Building Bazley's bound for ¹Σg⁺, ³Σu⁺ and ¹Σu⁺ in He₄⁶⁺ (line with spacings R, 3R/2 and R, R = 1.25 bohr)

Two electrons move in the continuum around fixed nuclei: He(1), He(2), He(3) and He(4) lie on a line in that order, with spacings R, 3R/2 and R, where R = 1.25. In atomic units Ĥ = h₁ + h₂ + 1/r₁₂, with h = −∇²/2 − 2/r_He(1) − 2/r_He(2) − 2/r_He(3) − 2/r_He(4). Energies omit the nuclear repulsion, 2·4/1.25 + 4/1.875 + 2·4/3.125 + 4/4.375 ≈ 12.008. The point group is D∞h, of whose rotations about the z axis only multiples of 45° are used to sort the states. In each of the sectors ¹Σg⁺ (totally symmetric), ³Σu⁺ (transforming like z) and ¹Σu⁺, the levels are E₀ ≤ E₁ ≤ …, with each multiplet counted once. Which configurations carry the lower bound on E₀?

Bounds are rounded outwards (lower ones down, upper ones up). Gaps and percentages come from the printed numbers.

The states of h below −2.04 are counted by the eigenvalues above 1 of its Birman–Schwinger kernel. Expanding that in 1540 Sturmians, with a bound on the rest, shows that eigenvalue number 16 is at most 0.985, so there are only 15: 4×σg + 3×σu + 2×πu + πg + δg. Gaussian orbitals |i⟩ approximate those, and 2×σg + 2×πu + 2×σu + πg more, marked °, allow for correlation. Bounds on their residuals prove h ≥ Σ eᵢ|i⟩⟨i| − 2.04(1 − P), where P projects on all 25. These are the main ones used below, with their radius about the centre of charge, their mean inverse distance from each kind of centre (which shows where they sit) and their e:

orbital | √⟨r²⟩ | ⟨1/r_He(1)⟩ | ⟨1/r_He(2)⟩ | e
1σg | 1.41 | 0.68 | 1.19 | −5.531
1σu | 1.62 | 0.80 | 1.12 | −5.324
2σg | 2.00 | 1.02 | 0.73 | −4.308
2σu | 2.03 | 1.00 | 0.90 | −3.970
1πu | 1.8 | 0.45 | 0.65 | −3.142
3σg | 2.1 | 0.43 | 0.71 | −2.709
4σg | 2.3 | 0.55 | 0.63 | −2.263
3σu | 2.7 | 0.47 | 0.46 | −2.251
6σg° | 2.3 | 0.65 | 0.95 | −1.250
5σu° | 2.5 | 0.58 | 0.80 | −0.965

Without repulsion a configuration has its bare energy, the sum of its e. A state with an electron outside P is only known to lie above −5.531 − 2.04 = −7.571, a ceiling on every bound from these orbitals. Bazley's projection restores part of the repulsion: by Cauchy–Schwarz, 1/r₁₂ is at least the operator that is (Q r₁₂ Q)⁻¹ on a set Q of configurations and 0 elsewhere, so that replacement lowers every level. A bound is set either by an eigenvalue of the matrix inside Q or by something left outside. Q starts from the lowest configuration. Each later step adds the lowest one outside if that holds the bound down, and otherwise the one that gains most at that step. The first few give a certificate: with their bare energies D on a diagonal and a rounded matrix M ≥ Q r₁₂ Q, completing squares in D + M⁻¹ − x leaves as many negative ones as there are eigenvalues below x. That is done with the exact M⁻¹ and shown rounded, without terms under 0.0005, and rounding M and x can leave it a little below the table's row for the same configurations. The conclusions use each table's last row, and not these short certificates.

¹Σg⁺ has 6·7/2 (σg⊗σg) + 5·6/2 (σu⊗σu) + 4·5/2 (πu⊗πu) + 2·3/2 (πg⊗πg) + 1·2/2 (δg⊗δg) = 50 configurations. From above, 256 correlated Gaussians give −10.4829, which leaves 0.5791 to recover from bare (1σg)².

added to Q | its bare energy | bound set by | E₀ ≥ | recovered
(1σg)² | −5.531 − 5.531 = −11.062 | (1σu)² | −10.648 | 71.5%
(1σu)² | −5.324 − 5.324 = −10.648 | Q's matrix | −10.523 | 93.1%
1σg 2σg | −5.531 − 4.308 = −9.839 | Q's matrix | −10.506 | 96.0%
1σg 3σg | −5.531 − 2.709 = −8.240 | Q's matrix | −10.504 | 96.4%
1σg 6σg° | −5.531 − 1.250 = −6.781 | Q's matrix | −10.503 | 96.5%
(1πu)² | −3.142 − 3.142 = −6.284 | Q's matrix | −10.501 | 96.9%
(2σg)² | −4.308 − 4.308 = −8.616 | Q's matrix | −10.500 | 97.0%
all 50 |  | Q's matrix | −10.495 | 97.9%

For the first three, with x = −10.507:

rows of M | rows of M⁻¹, to four decimals | diagonal of D + M⁻¹ − x
1.759  −0.760  0.440 | 0.6933  0.2414  −0.0820 | 0.1383
−0.760  1.990  −0.567 | 0.2414  0.6295  0.1222 | 0.4885
0.440  −0.567  2.052 | −0.0820  0.1222  0.5387 | 1.2067

The quadratic form is about 1.207(v₃ − 0.068v₁ + 0.101v₂)² + 0.476(v₂ + 0.524v₁)² + 0.0018v₁². Outside Q nothing is below 1σu 2σu at −9.294, so E₀ ≥ −10.507, against the table's −10.506.

³Σu⁺ has 6·5 (σg⊗σu) + 4·2 (πu⊗πg) = 38 configurations. From above, 256 correlated Gaussians give −10.4421, which leaves 0.4129 to recover from bare 1σg 1σu.

added to Q | its bare energy | bound set by | E₀ ≥ | recovered
1σg 1σu | −5.531 − 5.324 = −10.855 | Q's matrix | −10.478 | 91.3%
1σu 2σg | −5.324 − 4.308 = −9.632 | Q's matrix | −10.460 | 95.7%
1σg 2σu | −5.531 − 3.970 = −9.501 | Q's matrix | −10.456 | 96.6%
1σu 4σg | −5.324 − 2.263 = −7.587 | Q's matrix | −10.454 | 97.1%
2σg 2σu | −4.308 − 3.970 = −8.278 | Q's matrix | −10.453 | 97.4%
1σu 6σg° | −5.324 − 1.250 = −6.574 | Q's matrix | −10.452 | 97.6%
2σu 4σg | −3.970 − 2.263 = −6.233 | Q's matrix | −10.452 | 97.6%
all 38 |  | Q's matrix | −10.450 | 98.1%

For the first three, with x = −10.459:

rows of M | rows of M⁻¹, to four decimals | diagonal of D + M⁻¹ − x
2.66  −0.66  0.42 | 0.4062  0.0928  −0.0457 | 0.0102
−0.66  2.53  −0.73 | 0.0928  0.4573  0.1310 | 1.2843
0.42  −0.73  2.25 | −0.0457  0.1310  0.4955 | 1.4535

The quadratic form is about 1.453(v₃ − 0.031v₁ + 0.090v₂)² + 1.272(v₂ + 0.076v₁)² + 0.0014v₁². Outside Q nothing is below 2σg 2σu at −8.278, so E₀ ≥ −10.459, against the table's −10.456.

¹Σu⁺ has 6·5 (σg⊗σu) + 4·2 (πu⊗πg) = 38 configurations. From above, 256 correlated Gaussians give −9.7940, which leaves 1.0610 to recover from bare 1σg 1σu.

added to Q | its bare energy | bound set by | E₀ ≥ | recovered
1σg 1σu | −5.531 − 5.324 = −10.855 | Q's matrix | −9.967 | 83.7%
2σg 2σu | −4.308 − 3.970 = −8.278 | Q's matrix | −9.949 | 85.4%
1σg 2σu | −5.531 − 3.970 = −9.501 | Q's matrix | −9.931 | 87.1%
1σu 3σg | −5.324 − 2.709 = −8.033 | Q's matrix | −9.917 | 88.4%
1σg 3σu | −5.531 − 2.251 = −7.782 | Q's matrix | −9.910 | 89.1%
1σg 5σu° | −5.531 − 0.965 = −6.496 | Q's matrix | −9.903 | 89.7%
1σu 6σg° | −5.324 − 1.250 = −6.574 | Q's matrix | −9.898 | 90.2%
all 38 |  | Q's matrix | −9.860 | 93.8%

For the first three, with x = −9.933:

rows of M | rows of M⁻¹, to four decimals | diagonal of D + M⁻¹ − x
1.127  −0.215  −0.300 | 0.9530  0.1500  0.1394 | 0.0310
−0.215  1.419  −0.057 | 0.1500  0.7291  0.0410 | 2.3841
−0.300  −0.057  2.112 | 0.1394  0.0410  0.4944 | 0.9264

The quadratic form is about 2.384(v₂ + 0.063v₁ + 0.017v₃)² + 0.926(v₃ + 0.148v₁)² + 0.0014v₁². Outside Q nothing is below 1σu 2σg at −9.632, so E₀ ≥ −9.933, against the table's −9.931.

Taking out of the full Q every configuration with an orbital of one symmetry lowers the bounds by:

orbitals | ¹Σg⁺ | ³Σu⁺ | ¹Σu⁺
σg | 0.567 (to bare (1σg)²) | 0.405 (to bare 1σg 1σu) | 0.995 (to bare 1σg 1σu)
σu | 0.153 (to bare (1σu)²) | 0.405 (to bare 1σg 1σu) | 0.995 (to bare 1σg 1σu)
πu | 0.003 | 0.001 | 0.018
πg | under 0.001 | 0.001 | 0.018
δg | under 0.001 | unused | unused

The full bounds took 22 s. In the vector that attains each (uncertified), the slack comes from the projected repulsion and from replacing h by e. Those two parts reach from the unrounded bound up to that vector's own true energy, and so need not add up to the gap to the Gaussians' upper bound. That gap is also given relative to the ionization energy (the ion's ground energy, from a separate trial function, less this level's upper bound: −5.528 + 10.482 = 4.954 for ¹Σg⁺, −5.528 + 10.442 = 4.914 for ³Σu⁺, −5.528 + 9.794 = 4.266 for ¹Σu⁺).

sector | leading weights | true − projected repulsion | ⟨h₁ + h₂⟩ − bare | gap
¹Σg⁺ | (1σg)² 0.740, (1σu)² 0.245, 1σg 2σg 0.013 | 0.4553 − 0.4478 = 0.0075 | 0.0055 | 0.0121 (0.24%)
³Σu⁺ | 1σg 1σu 0.990, 1σu 2σg 0.0074, 1σg 2σu 0.0020 | 0.3947 − 0.3927 = 0.0020 | 0.0057 | 0.0079 (0.16%)
¹Σu⁺ | 1σg 1σu 0.947, 1σg 2σu 0.034, 1σu 2σg 0.0075 | 0.9847 − 0.9081 = 0.0766 | 0.0060 | 0.0660 (1.5%)